Quantum Max Cut on a 3-regular graph with 10 vertices and 15 edges, with weights

On 10 qubits, hᵢⱼ = (1 − SWAPᵢⱼ)/2 projects on a singlet. Bound the top eigenvalue λ of Σ w hᵢⱼ over the 15 edges:
w = 3 on 1–2, 1–3, 2–3, 4–5, 4–6, 5–6
w = 2 on 1–5, 3–4
w = 1 on 2–10, 6–7, 7–8, 7–9, 8–9, 8–10, 9–10

Bounds are rounded outwards (lower ones down, upper ones up). Percentages come from the printed bounds, and the share of λ that the matching achieves is rounded down.

Any state's score bounds λ from below. A maximum cut, {1,4,7,10} | {2,3,5,6,8,9}, misses 2–3, 5–6, 8–9, and scores 22/2 as a product state. Singlets on the matching 1–2, 3–4, 5–6, 7–9, 8–10 leave 1/4 on the other edges, and score 10 + 19/4 = 14.75.

From above, a star of d edges has Σh ≤ (d+1)/2, so the positive parts of 2⟨h⟩ − 1 form a fractional matching. Its dual, yᵢ + yⱼ ≥ w with y = 3/2 on {1…6} and 1/2 on {7,8,9,10}, gives λ ≤ (29 + 11)/2 = 20.

Squares of Hermitian operators are nonnegative, and expand by h² = h and {hᵢⱼ, hᵢₖ} = (hᵢⱼ + hᵢₖ − hⱼₖ)/2. Images are under the 8 symmetries generated by (8 9), (1 3)(4 5) and (1 4)(2 6)(3 5)(7 10).
  (6 − 3h₁,₂ − 2h₁,₃ − 4h₁,₅)² = 36 − 18h₁,₂ − 13h₁,₃ − 22h₁,₅ − 3h₂,₃ − 6h₂,₅ − 4h₃,₅, weight 4, 4 images
  (2 − (h₁,₂ + h₂,₃ + h₂,₁₀))² = 4 − 2(h₁,₂ + h₂,₃ + h₂,₁₀) − 0.5(h₁,₃ + h₁,₁₀ + h₃,₁₀), weight 15, 2 images
  (2 − (h₂,₁₀ + h₈,₁₀ + h₉,₁₀))² = 4 − 2(h₂,₁₀ + h₈,₁₀ + h₉,₁₀) − 0.5(h₂,₈ + h₂,₉ + h₈,₉), weight 29, 2 images
  (3 − 2(h₁,₂ + h₁,₃ + h₂,₃))² = 9 − 6(h₁,₂ + h₁,₃ + h₂,₃), weight 25, 2 images
  (3 − 2(h₇,₈ + h₇,₉ + h₈,₉))² = 9 − 6(h₇,₈ + h₇,₉ + h₈,₉), weight 5, 2 images
The weighted sum is ≥ 0, with constant 4×4×36 + 2×15×4 + 2×29×4 + 2×25×9 + 2×5×9 = 1468. Dropping non-edges, each coefficient of −h should reach 88w:
  1–2, 2–3, 4–6, 5–6: 4×18 + 4×3 + 15×2 + 25×6 = 264
  1–3, 4–5: 2×4×13 + 15×0.5 + 25×6 = 261.5, short by 2.5 each
  1–5, 3–4: 2×4×22 = 176
  2–10, 6–7: 15×2 + 29×2 = 88
  7–8, 7–9, 8–10, 9–10: 29×2 + 5×6 = 88
  8–9: 2×29×0.5 + 2×5×6 = 89
Since h ≤ 1, λ ≤ (1468 + 5)/88 < 16.7387.

Diagonalization certifies 15.57579 ≤ λ ≤ 15.57580. Measured from the lower end, the stars are 28% off and these squares 7.5%. At level k of a hierarchy, a semidefinite program finds the best sum of squares of degree-k polynomials in Paulis or swaps:
  Pauli level 1 (15 moments): λ ≤ 20.0096, 28% off
  swap level 1 (150 moments): λ ≤ 15.8987, 2.1% off
  Pauli level 2 (150 moments, 0.2 s): λ ≤ 15.6271, 0.33% off
  swap level 1 plus products of two edges (424 moments, 0.5 s): λ ≤ 15.57580, <0.001% off

Uncertified ⟨h⟩ at swap level 1 (in brackets, the top eigenstate), for one edge of each symmetry class: 0.55 (0.60) on 1–2, 0.37 (0.27) on 1–3, 0.78 (0.78) on 1–5, 0.64 (0.33) on 2–10, 0.60 (0.74) on 7–8, 0.27 (0.00) on 8–9. The relaxation puts 7.545 on the 21 pairs within {1…7}, where a total spin ≥ 1/2 allows (7 − 1)(7 + 3)/8 = 7.5. That constraint with its symmetry images gives 15.8924, closing 2% of the gap.

Total spin 5 scores 0. For each lower total spin S, the top eigenvalue, and its bound from swap level 1 with ⟨hS²⟩ = S(S+1)⟨h⟩ imposed:
  S = 4, irrep [9,1], dimension 10 − 1 = 9: 6.5; bound 6.551
  S = 3, irrep [8,2], dimension 45 − 10 = 35: 11.056; bound 11.247
  S = 2, irrep [7,3], dimension 120 − 45 = 75: 13.304; bound 13.842
  S = 1, irrep [6,4], dimension 210 − 120 = 90: 14.844; bound 15.462
  S = 0, irrep [5,5], dimension 252 − 210 = 42: 15.576; bound 15.812
Only S = 0 has a bound reaching λ.

By the printed squares alone, the matching achieves 14.75/16.7387 ≥ 88.1% of λ.